(s + p)⊗t₁ᵤ pseudo-Jahn–Teller model: sixth level of a sector

A level |s⟩ (σz = −1) and three degenerate levels |i⟩ (σz = +1) are mixed by three degenerate vibrations aᵢ. Their number of quanta, N = Σaᵢ†aᵢ, has no cut-off, and in units of one quantum
H = N + 0.25σz + 0.8Σᵢ(|s⟩⟨i| + |i⟩⟨s|)(aᵢ + aᵢ†).
Enclose the sixth-lowest eigenvalue E among the states that H connects to |s⟩ with no quanta.

Bounds are rounded outwards (lower ones down, upper ones up). Gaps come from the printed numbers.

Rotations and reflections leave one state for each N: (Σaᵢ†²)ʲ on the starting state for N = 2j, and Σaᵢ†|i⟩⟨s| on that for N = 2j+1. Raising an |s⟩ state gives Σaᵢaᵢ† = N + 3 as the squared norm, and lowering it gives N. In this chain d(n) = ⟨n|H|n⟩ and β(n) = ⟨n−1|H|n⟩², counting sites from 0.
d(2j) = 2j − 0.25, β(2j) = 0.64(2j).
d(2j+1) = (2j+1) + 0.25 = 2j + 1.25, β(2j+1) = 0.64(2j+3).
Thus d = −0.25, 1.25, 1.75, 3.25, 3.75, 5.25, 5.75, 7.25, … and β = 0, 1.92, 1.28, 3.2, 2.56, 4.48, 3.84, 5.76, ….

For any weight q > 0, a link can lower the energy by at most qψ(n)² + (β/q)ψ(n−1)², by a completed square. So H ≥ diag R, with R(n) = d(n) − q(n) − β(n+1)/q(n+1) and q(0) = 0. For the tail, q(2j) = 0.32(2j) and q(2j+1) = 0.32(2j+3) give
R(2j) = 2j − 0.25 − 0.32(2j) − 2 = 1.36j − 2.25,
R(2j+1) = 2j + 1.25 − 0.32(2j+3) − 2 = 1.36j − 1.71.
Beyond site 14, R(n) ≥ R(15) = 7.81 ≥ x = 4.478, so there the pivots of H − x, eliminated inwards by p(n) = d(n) − x − β(n+1)/p(n+1), are at least q(n). From q(15) = 5.44, rounding down:
p(14): 9.272 − 10.88/5.44 → 7.272
p(13): 8.772 − 8.96/7.272 → 7.539
p(12): 7.272 − 9.6/7.539 → 5.998
p(11): 6.772 − 7.68/5.998 → 5.491
p(10): 5.272 − 8.32/5.491 → 3.756
p(9): 4.772 − 6.4/3.756 → 3.068
p(8): 3.272 − 7.04/3.068 → 0.977
p(7): 2.772 − 5.12/0.977 → −2.469
p(6): 1.272 + 5.76/2.469 → 3.604
p(5): 0.772 − 3.84/3.604 → −0.294
p(4): −0.728 + 4.48/0.294 → 14.51
p(3): −1.228 − 2.56/14.51 → −1.405
p(2): −2.728 + 3.2/1.405 → −0.451
p(1): −3.228 + 1.28/0.451 → −0.39
p(0): −4.728 + 1.92/0.39 → 0.195
With five negative pivots, Sylvester's law of inertia allows at most five levels below x, so E ≥ 4.478.

Cutting the chain after site 14 can only raise each level (Ritz). At x = 4.48, rounding up:
p(14): 9.27 → 9.27
p(13): 8.77 − 8.96/9.27 → 7.804
p(12): 7.27 − 9.6/7.804 → 6.04
p(11): 6.77 − 7.68/6.04 → 5.499
p(10): 5.27 − 8.32/5.499 → 3.757
p(9): 4.77 − 6.4/3.757 → 3.067
p(8): 3.27 − 7.04/3.067 → 0.975
p(7): 2.77 − 5.12/0.975 → −2.481
p(6): 1.27 + 5.76/2.481 → 3.592
p(5): 0.77 − 3.84/3.592 → −0.299
p(4): −0.73 + 4.48/0.299 → 14.254
p(3): −1.23 − 2.56/14.254 → −1.409
p(2): −2.73 + 3.2/1.409 → −0.458
p(1): −3.23 + 1.28/0.458 → −0.435
p(0): −4.73 + 1.92/0.435 → −0.316
Six are negative, so E < 4.48.

Likewise, with more digits and enough sites to converge, for levels 1 to 7:
level | uncoupled | lower | upper
1 | −0.25 | −1.2524 | −1.2523
2 | 1.25 | 0.0935 | 0.0936
3 | 1.75 | 1.4550 | 1.4551
4 | 3.25 | 2.3965 | 2.3966
5 | 3.75 | 3.2524 | 3.2525
6 | 5.25 | 4.4788 | 4.4789
7 | 5.75 | 5.2743 | 5.2744
Levels 6 and 7 stay at least 0.795 apart.

Levels 5 to 7 have the mean spacing D ≈ 1.01. Each row is a separate certificate, whose pivots keep more digits than the worked ones.
last site kept | lower (pivots) | upper (chain cut there) | gap/D | time
5 | 1.83 (tail) | 7.05 | 5.2 | 3 ms
7 | 3.19 (tail) | 5.08 | 1.9 | 4 ms
9 | 4.42 | 4.66 | 0.24 | 4 ms
12 | 4.4753 | 4.4827 | 0.0073 | 3 ms
15 | 4.478865 | 4.478886 | 2.1e-5 | 3 ms
18 | 4.478876346 | 4.478876360 | 1.4e-8 | 5 ms
(tail): set by the least R further out.

The uncertified eigenvector's largest weights are 21% on site 3, 20% on site 8 and 15% on site 9, with ⟨N⟩ ≈ 5.87 and ⟨σz⟩ ≈ 0.123.